Two strictly correlated electrons in a dot of 12 squares

In the continuous plane, the density ρ is constant on unit squares, listed with their lowest corners: A (1,0) 0.75, B (2,0) 0.2, C (3,0) 0.1, D (0,1) 0.15, E (1,1) 0.2, F (2,1) 0.15, G (3,1) 0.1, H (4,1) 0.05, J (1,2) 0.1, K (2,2) 0.1, L (3,2) 0.05, M (1,3) 0.05. Pairs at distance d repel with w = 1/d. V is the least mean repulsion of any plan, a joint distribution of the 2 positions with density ρ.

Bounds on V are rounded outwards (lower ones down, upper ones up). Gaps come from the printed numbers.

With ∫rρ = (3.95, 2.3) and ∫r²ρ ≈ 13.63, the mean d² of a pair is at most about 2(13.63 − 20.89/2) = 6.37, which would need a fixed centre of mass. As w is falling and convex in d², V ≥ 0.396.

A plan on cell centres becomes a continuous one, with the same distances, when all particles slide together across their cells. This one gives V ≤ 0.543:
probability | cells | d² | repulsion, rounded
0.05 | AC | 4 | 0.500
0.1 | AD | 2 | 0.707
0.15 | AF | 2 | 0.707
0.1 | AG | 5 | 0.447
0.05 | AH | 10 | 0.316
0.1 | AJ | 4 | 0.500
0.1 | AK | 5 | 0.447
0.05 | AL | 8 | 0.354
0.05 | AM | 9 | 0.333
0.05 | BD | 5 | 0.447
0.15 | BE | 2 | 0.707
0.05 | CE | 5 | 0.447

For a lower bound, take any plan and round each coordinate up or down at random, independently and without bias, to a mesh of spacing h. That adds a variance of h²/6 on average, so if w″ ≤ κ the repulsion rises by at most κh²/6 for each pair and axis, or κh²/3 in all. Lowering 1/d to (3c² − d²)/(2c³) for d < c makes κ = 2/c³. Whatever the plan, each cell's weight goes equally to its corners, giving node occupations m. So for any potential u on the nodes, the rounded plan costs at least the mesh bound, Σmu + min(repulsion − Σu), minimized over all their configurations. For h = 1 and c = 2.2, with an optimal u rounded:
y = 0, x = 1, 2, 3, 4: m = 0.1875, 0.2375, 0.075, 0.025; u = 0.242, 0.289, 0.195, 0.074
y = 1, x = 0, 1, 2, 3, 4, 5: m = 0.0375, 0.275, 0.325, 0.1375, 0.0625, 0.0125; u = 0.165, 0.326, 0.382, 0.251, 0.091, 0.007
y = 2, x = 0, 1, 2, 3, 4, 5: m = 0.0375, 0.1125, 0.1375, 0.1, 0.05, 0.0125; u = 0.148, 0.241, 0.288, 0.195, 0.074, 0
y = 3, x = 1, 2, 3, 4: m = 0.0375, 0.0625, 0.0375, 0.0125; u = 0.111, 0.128, 0.111, 0.035
y = 4, x = 1, 2: m = 0.0125, 0.0125; u = 0.017, 0.034
Rounded down, Σmu is 0.5036 and the minimum is −0.0838, with particles at (2, 0) and (1, 3).

Finer meshes, with upper bounds from sliding plans across cells of side h (the best of which stands for V in gap/V), give
h | nodes | c | mesh bound | κh²/3, rounded up | V ≥ | V ≤ | gap/V | time
1 | 22 | 2.2 | 0.419 | 0.063 | 0.356 | 0.543 | 40% | 0.01 s
1/2 | 67 | 2 | 0.448 | 0.021 | 0.427 | 0.483 | 12% | 0.02 s
1/3 | 136 | 1.9 | 0.4560 | 0.0108 | 0.4452 | 0.4724 | 5.8% | 0.04 s
1/4 | 229 | 1.8 | 0.4602 | 0.0072 | 0.4530 | 0.4690 | 3.4% | 0.09 s
1/6 | 487 | 1.8 | 0.4614 | 0.0032 | 0.4582 | 0.4666 | 1.8% | 0.3 s
1/8 | 841 | 1.7 | 0.4633 | 0.0022 | 0.4611 | 0.4657 | 0.99% | 1 s

Averages over the finest plan (uncertified):
one electron in | its partner's position | distance
A, around (1.5, 0.5) | (2.6, 1.9) | 2.2
B, around (2.5, 0.5) | (0.9, 1.4) | 2.0
C, around (3.5, 0.5) | (1.4, 1.0) | 2.2
D, around (0.5, 1.5) | (2.3, 0.7) | 2.0
E, around (1.5, 1.5) | (2.4, 0.2) | 1.9
F, around (2.5, 1.5) | (1.1, 0.3) | 1.9
G, around (3.5, 1.5) | (1.3, 0.7) | 2.4
H, around (4.5, 1.5) | (1.7, 0.9) | 2.9
J, around (1.5, 2.5) | (1.8, 0.3) | 2.2
K, around (2.5, 2.5) | (1.5, 0.4) | 2.3
L, around (3.5, 2.5) | (1.6, 0.7) | 2.7
M, around (1.5, 3.5) | (1.9, 0.7) | 2.8